Tangent bounds for a 2D quantum dot with 13 electrons (9 up, 4 down) at coupling 1

In the 2D continuum and in oscillator units, 13 electrons (9 up, 4 down) have H = Σ (pᵢ² + rᵢ²)/2 + Σ 1/rᵢⱼ, with 78 pairs. Bound the lowest energy E.

Final and intermediate bounds are rounded outwards (lower ones down, upper ones up), with their coefficients rounded in the safe direction. Gaps come from the printed bounds.

1. No repulsion. The shells hold 1, 2, 3, 3 up and 1, 2, 1 down, with 21 quanta in all, so E ≥ 21 + 13 = 34.

2. One tangent. 1/r is convex in r², so 1/r ≥ 3/(2d) − r²/(2d³) for any d > 0, which leaves a solvable oscillator. The sum of rᵢⱼ² is the particle number times the sum of squared distances from the centre of mass, so only the relative modes soften, to a frequency Ω. Here Ω² = 1 − 13/d³ and the constant is 117/d. Filling shells, the relative modes give at least 33Ω. At and near the optimized d:
d = 2.6: Ω = √(1 − 13/2.6³) ≥ 0.5102 and E ≥ 1 + 33·0.5102 + 117/2.6 ≥ 62.83
d = 2.9: Ω = √(1 − 13/2.9³) ≥ 0.6833 and E ≥ 1 + 33·0.6833 + 117/2.9 ≥ 63.89
d = 3.6: Ω = √(1 − 13/3.6³) ≥ 0.8493 and E ≥ 1 + 33·0.8493 + 117/3.6 ≥ 61.52

3. A tangent for each kind of pair. Take d = 2.7 for the 36 ↑↓ pairs, 3 for the 36 ↑↑ pairs and 2.8 for the six ↓↓ pairs.
The ↑ and ↓ clouds oscillate against each other at √(1 − 13/2.7³) ≥ 0.5826.
Within ↑ there are at least 25 quanta with zero-point motion, at √(1 − 9/3³ − 4/2.7³) ≥ 0.6807.
Within ↓ there are at least 7 quanta with zero-point motion, at √(1 − 4/2.8³ − 9/2.7³) ≥ 0.6004.
E ≥ 1 + 0.5826 + 25·0.6807 + 7·0.6004 + 54/2.7 + 54/3 + 9/2.8 ≥ 64.01.

4. A determinant. Fill the unit oscillator's orbitals, labelled by right and left circular quanta: (0,0) (1,0) (0,1) (2,0) (1,1) (0,2) (3,0) (2,1) (0,3) for spin up; (0,0) (1,0) (0,1) (2,0) for spin down. The pair distribution follows from the form factors ⟨a|e^(ik·r)|b⟩, quoted without e^(−x/2), where x = k²/2. Each mode contributes the Laguerre polynomial Lₙ(y) on the diagonal, and the squared modulus (m!/n!)y^(n−m)[Lₘ^(n−m)(y)]² between m < n quanta, with y = x/2.
The diagonal form factors sum to 13 − 21x/2 + 2x² − 5x³/48, whose square is 169 − 273x + 649x²/4 − 1073x³/24 + 99x⁴/16 − 5x⁵/12 + 25x⁶/2304.
Exchange removes the sum of all squared moduli, 9 + 27x²/4 − 2x³ + 151x⁴/192 − 19x⁵/192 + 25x⁶/2304 (spin up) and 4 + 3x²/2 + x⁴/64 (spin down).
Halving the rest, Σ⟨e^(ik·rᵢⱼ)⟩ = (78 − 273x/2 + 77x² − 1025x³/48 + 517x⁴/192 − 61x⁵/384)e^(−x). By Fourier transformation, xʲe^(−x) adds to ⟨rˢ⟩ the Gaussian's value times (−s/2)(1 − s/2)…(j − 1 − s/2).
In Σ⟨1/rᵢⱼ⟩ the powers of x count as 1, 1/2, 3/4, 15/8, … times √(π/2), which gives (78 − 273/4 + 231/4 − 5125/128 + 18095/1024 − 19215/4096)·√(π/2) ≤ 50.685.
No particle can lose a quantum, so the centre of mass is in its ground state, and the relative motion has the oscillator energy 21 + 12 = 33, half of it kinetic.

5. The upper bound. Stretching only the relative coordinates by t gives ⟨H⟩ ≤ 1 + 33/(2t²) + 33t²/2 + 50.685/t. At t = 1.32, E ≤ 77.62.

Result: 64.01 ≤ E ≤ 77.62. Relative to the trial energy's rise above step 1, 43.62, the gaps are 31.5% (one tangent) and 31.2% (tangents by spin). The trial state's pairs have an rms distance of 1.32·√(13·33/78) ≈ 3.10 and a mean 1/r of 0.492, where step 2's tangent at d = 2.9 credits them with 0.320.

The single tangent and the same determinant at other couplings, with gaps relative to the upper bound's rise above 34:
Coupling 0.2: 40.492 ≤ 1 + 33·√(1 − 2.6/2.46³) + 23.4/2.46 ≤ E ≤ 1 + (33/2)(1.07² + 1/1.07²) + 10.137/1.07 ≤ 43.777, a gap of 33.6%
Coupling 0.6: 52.640 ≤ 1 + 33·√(1 − 7.8/2.7³) + 70.2/2.7 ≤ E ≤ 1 + (33/2)(1.2² + 1/1.2²) + 30.411/1.2 ≤ 61.561, a gap of 32.4%
Coupling 1.5: 77.00 ≤ 1 + 33·√(1 − 19.5/3.1³) + 175.5/3.1 ≤ E ≤ 1 + (33/2)(1.44² + 1/1.44²) + 76.0275/1.44 ≤ 95.97, a gap of 30.6%
Coupling 2.5: 100.85 ≤ 1 + 33·√(1 − 32.5/3.46³) + 292.5/3.46 ≤ E ≤ 1 + (33/2)(1.64² + 1/1.64²) + 126.7125/1.64 ≤ 128.78, a gap of 29.5%
Coupling 5: 151.90 ≤ 1 + 33·√(1 − 65/4.17³) + 585/4.17 ≤ E ≤ 1 + (33/2)(2² + 1/2²) + 253.425/2 ≤ 197.84, a gap of 28.0%